First stop band for sound in a laminate of three layers

Longitudinal waves cross an infinite laminate of period 1, obeying −(p u′)′ = λ w u with λ = (2πν)². Its layers have thicknesses d = 0.4, 0.5 and 0.1, moduli p = 10, 20 and 50, and densities w = 1.5, 2 and 1. Bound the frequencies ν₁ and ν₂ at the edges of the first gap.

Bounds are rounded outwards (lower ones down, upper ones up). Percentages come from the printed numbers, and those after “at least” are rounded down.

The edges are the two lowest antiperiodic eigenvalues λⱼ = 1/xⱼ, and by Hadamard's theorem the period's transfer matrix has (2 + tr T)/4 = Π(1 − λxⱼ). A layer with r = d/p, m = wd and φ² = λrm multiplies (u, pu′) by [[cos φ, r sin φ/φ], [−λm sin φ/φ, cos φ]]. The running product T is a power series with exact rational coefficients, shown here cut short and rounded:

through layer | r | m | T₁₁ | T₁₂ | T₂₁ | T₂₂
1 | 0.04 | 0.6 | 1 − 0.012λ + 0.000024λ² | 0.04 − 0.00016λ | −0.6λ + 0.0024λ² | 1 − 0.012λ + 0.000024λ²
2 | 0.025 | 1 | 1 − 0.0395λ + 0.00032254λ² | 0.065 − 0.0010642λ | −1.6λ + 0.026067λ² | 1 − 0.0645λ + 0.00052671λ²
3 | 0.002 | 0.1 | 1 − 0.0428λ + 0.00037873λ² | 0.067 − 0.0011997λ | −1.7λ + 0.03018λ² | 1 − 0.0711λ + 0.00063979λ²

The full, unrounded product has
(2 + tr T)/4 ≈ 1 − 0.028475 λ + 0.000254632 λ² − 9.10282×10⁻⁷ λ³ + 1.74275×10⁻⁹ λ⁴ − 2.07551×10⁻¹² λ⁵ + …

The xⱼ are the Green's operator's eigenvalues, all positive, and Newton's identities give its traces sₙ = Σ xⱼⁿ:
s₁ = Σr Σm/4 = 0.067×1.7/4 = 0.028475
s₂ ≈ 0.028475 s₁ − 0.000254632 × 2 ≈ 0.000301562
s₃ ≈ 0.028475 s₂ − 0.000254632 s₁ + 9.10282×10⁻⁷ × 3 ≈ 4.06718×10⁻⁶
s₄ ≈ 0.028475 s₃ − 0.000254632 s₂ + 9.10282×10⁻⁷ s₁ − 1.74275×10⁻⁹ × 4 ≈ 5.79749×10⁻⁸
s₅ ≈ 0.028475 s₄ − 0.000254632 s₃ + 9.10282×10⁻⁷ s₂ − 1.74275×10⁻⁹ s₁ + 2.07551×10⁻¹² × 5 ≈ 8.50460×10⁻¹⁰

Since x₁ ≤ s₁, ν₁ ≥ 0.943 (Lyapunov, Krein). The ratio sₙ/sₙ₋₁ bounds x₁ from below, being a weighted mean of the xⱼ. Likewise the roots of (s₃ − xs₂)(s₅ − xs₄) = (s₄ − xs₃)² are Ritz values, and bound x₁ and x₂ from below. From these s₂ to s₅, x² − 0.021966x + 0.00010401 ≈ 0, so x₁ ≥ 0.015059 and x₂ ≥ 0.00690. Each leaves less of s₅ for the other: x₁⁵ + x₂⁵ ≤ s₅, with x₂ ≤ x₁, gives x₁ ≤ 0.015287 and x₂ ≤ 0.00947. The exact traces confirm all four. Without rounding, in terms of ν = 1/(2π√x), and ending at other traces, against a true gap of about 0.4710 (uncertified, from the roots of 2 + tr T):

last trace | ν₁ | ν₂ | share of the gap proved
1 | ≥ 0.943 | ≥ 1.33 | none
2 | [1.20, 1.55] | ≥ 1.43 | none
3 | [1.25, 1.38] | ≥ 1.46 | 17.0%
4 | [1.277, 1.325] | [1.51, 3.11] | 39.3%
5 | [1.2872, 1.2970] | [1.63, 1.92] | 70.7%
6 | [1.29012, 1.29108] | [1.730, 1.783] | 93.2%
7 | [1.290438, 1.290518] | [1.7562, 1.7646] | 98.9%
8 | [1.2904648, 1.2904715] | [1.7606, 1.7620] | 99.8%
9 | [1.2904670, 1.2904677] | [1.76132, 1.76153] | 99.97%

Nine traces take 14 ms and forbid 1.2904677 < ν < 1.76132, a band 31% as wide as its central frequency. By their upper bounds, the two edges supply at least 53% and 28% of s₁, and 86% and 13% of s₃. The travel time is Σ√(rm) ≈ 0.155 + 0.158 + 0.0141, so Bragg's condition gives ν ≈ 1.53, inside the gap.